Handy–Bessis bounds for the potential 0.2x⁴ − 3x on 0 < x < 3

A particle is held in 0 < x < 3 by hard walls, where ψ = 0. It has H = ½p² + V, with V = 0.2x⁴ − 3x and ħ = m = 1. Bound the lowest level, E₀.

Bounds, including derived ones, are rounded outwards (lower ones down, upper ones up). Widths and widening factors come from the printed numbers.

The lowest state has no node, so μₜ = ∫xᵗψ dx are the moments of a positive measure. For a test function h, (H − E)h = R with
  R = −0.5h″ + (0.2x⁴ − 3x − E)h.
At E = E₀, ∫Rψ dx = −σ₋h(0) − σ₊h(3), where σ₋ = 0.5|ψ′| at x = 0 and σ₊ = 0.5|ψ′| at x = 3. Taking h = xᵗ gives
  0.2μₜ₊₄ − 3μₜ₊₁ − Eμₜ − 0.5t(t − 1)μₜ₋₂ + σ₋δₜ₀ + σ₊·3ᵗ = 0
With μ₀ = 1, in terms of E, μ₁, μ₂, μ₃, μ₄ and μ₅,
  σ₊ = (5Eμ₁ + 15μ₂ − μ₅)/15
  σ₋ = (15E + 45μ₁ − 5Eμ₁ − 15μ₂ − 3μ₄ + μ₅)/15
  μ₆ = 5 − 15Eμ₁ − 45μ₂ + 5Eμ₂ + 15μ₃ + 3μ₅
  μ₇ = 15μ₁ − 45Eμ₁ − 135μ₂ + 5Eμ₃ + 15μ₄ + 9μ₅

Their Hankel matrix must be positive, also when weighted by 3x − x². For instance,
  μ₄μ₆ − μ₅² = 5μ₄ − 15Eμ₁μ₄ − 45μ₂μ₄ + 5Eμ₂μ₄ + 15μ₃μ₄ + 3μ₄μ₅ − μ₅² ≥ 0
Where that fails, some h has R > 0 and is not negative at a wall, which the integral above forbids at E₀. At E = −3.1,
  h = −x² + 3x + 0.1
  h″ = −2
  R = −0.2x⁶ + 0.6x⁵ + 0.02x⁴ + 3x³ − 12.1x² + 9x + 1.31
R is positive for 0 < x < 3, with minimum 0.071 at x ≈ 1.55. As h > 0 too, the local energy E + R/h exceeds E, and E₀ > −3.1 (Barta).
At E = −2.36,
  h = x⁸ − 20x⁷ + 116x⁶ − 260x⁵ + 180x⁴ + 37.7x³ − 30.9x² + 158.4x + 0.1
  h″ = 56x⁶ − 840x⁵ + 3480x⁴ − 5200x³ + 2160x² + 226.2x − 61.8
  R = 0.2x¹² − 4x¹¹ + 23.2x¹⁰ − 55x⁹ + 98.36x⁸ − 387.66x⁷ + 1019.58x⁶ − 701.92x⁵ − 1428.28x⁴ + 2781.672x³ − 1628.124x² + 260.424x + 31.136
R is positive for 0 < x < 3, with minimum 0.10 at x ≈ 1.52. Also h > 0, so E₀ > −2.36.
At E = −1.4,
  h = −x⁴ + 5.7x³ − 8x² + 0.2
  h″ = −12x² + 34.2x − 16
  R = −0.2x⁸ + 1.14x⁷ − 1.6x⁶ + 3x⁵ − 18.46x⁴ + 31.98x³ − 5.2x² − 17.7x + 8.28
R is positive for 0 < x < 3, with minimum 0.064 at x ≈ 2.20. Here h(0) = 0.2 and h(3) = 1.1, and h changes sign at x ≈ 0.168 and 2.46. Kept only where h < 0, so that hR < 0, the test function is a trial state of energy below E, so E₀ < −1.4.
At E = −2.24,
  h = −x⁸ + 12.6x⁷ − 62x⁶ + 149.3x⁵ − 184x⁴ + 124x³ − 54.7x² − 9.45x + 0.22
  h″ = −56x⁶ + 529.2x⁵ − 1860x⁴ + 2986x³ − 2208x² + 744x − 109.4
  R = −0.2x¹² + 2.52x¹¹ − 12.4x¹⁰ + 32.86x⁹ − 76.84x⁸ + 239.024x⁷ − 569.72x⁶ + 619.942x⁵ + 145.884x⁴ − 1051.14x³ + 1009.822x² − 393.828x + 55.1928
R is positive for 0 < x < 3, with minimum 0.030 at x ≈ 1.27. Here h(0) = 0.22 and h(3) = 0.67, and h changes sign at x ≈ 0.0209 and 2.94, so E₀ < −2.24.
The table has the best bounds found as more moments are used, each with an exactly checked h. Diagonalization guides the search for E. The interval's width is relative to the first excitation energy, E₁ − E₀ ≈ 2.56.

moments up to | matrix size | E₀ | width | seconds
x⁴ | 3 | ≥ −3.5 | — | 0.03
x⁶ | 4 | ≥ −3.1 | — | 0.03
x⁸ | 5 | [−2.9, −1.6] | 0.51 | 0.03
x¹⁰ | 6 | [−2.41, −2.04] | 0.14 | 0.04
x¹² | 7 | [−2.337, −2.253] | 0.033 | 0.05
x¹⁴ | 8 | [−2.297, −2.277] | 0.0078 | 0.06
x¹⁶ | 9 | [−2.2897, −2.2863] | 0.0013 | 0.08
x²⁰ | 11 | [−2.288004, −2.287964] | 1.6×10⁻⁵ | 0.1
x²⁴ | 13 | [−2.28798612, −2.28798598] | 5.5×10⁻⁸ | 0.2

With moments up to x¹²: leaving out the matrix weighted by 3x − x² widens the interval to [−2.54, −2.03], by a factor of 6.1.

Let E* be the lowest level for V = 0.1x⁴ − 3x. With test functions h,
  R = −0.5h″ + (0.1x⁴ − 3x − E)h
  0.1μₜ₊₄ − 3μₜ₊₁ − Eμₜ − 0.5t(t − 1)μₜ₋₂ + σ₋δₜ₀ + σ₊·3ᵗ = 0
  σ₊ = (10Eμ₁ + 30μ₂ − μ₅)/30
  σ₋ = (30E + 90μ₁ − 10Eμ₁ − 30μ₂ − 3μ₄ + μ₅)/30
  μ₆ = 10 − 30Eμ₁ − 90μ₂ + 10Eμ₂ + 30μ₃ + 3μ₅
At E = −4,
  h = −x² + 3x + 0.2
  h″ = −2
  R = −0.1x⁶ + 0.3x⁵ + 0.02x⁴ + 3x³ − 13x² + 11.4x + 1.8
R is positive for 0 < x < 3, with minimum 0.088 at x ≈ 1.92. Also h > 0, so E* > −4.
At E = −2.2,
  h = −x⁴ + 7x³ − 13x² + 3x + 0.5
  h″ = −12x² + 42x − 26
  R = −0.1x⁸ + 0.7x⁷ − 1.3x⁶ + 3.3x⁵ − 23.15x⁴ + 54.4x³ − 31.6x² − 15.9x + 14.1
R is positive for 0 < x < 3, with minimum 0.21 at x ≈ 0.892. Here h(0) = 0.5 and h(3) = 0.5, and h changes sign at x ≈ 0.410 and 2.92, so E* < −2.2.
Moments up to x²⁴ put E* in [−3.25111860, −3.25111850], and E* − E₀ in [−0.96313262, −0.96313238].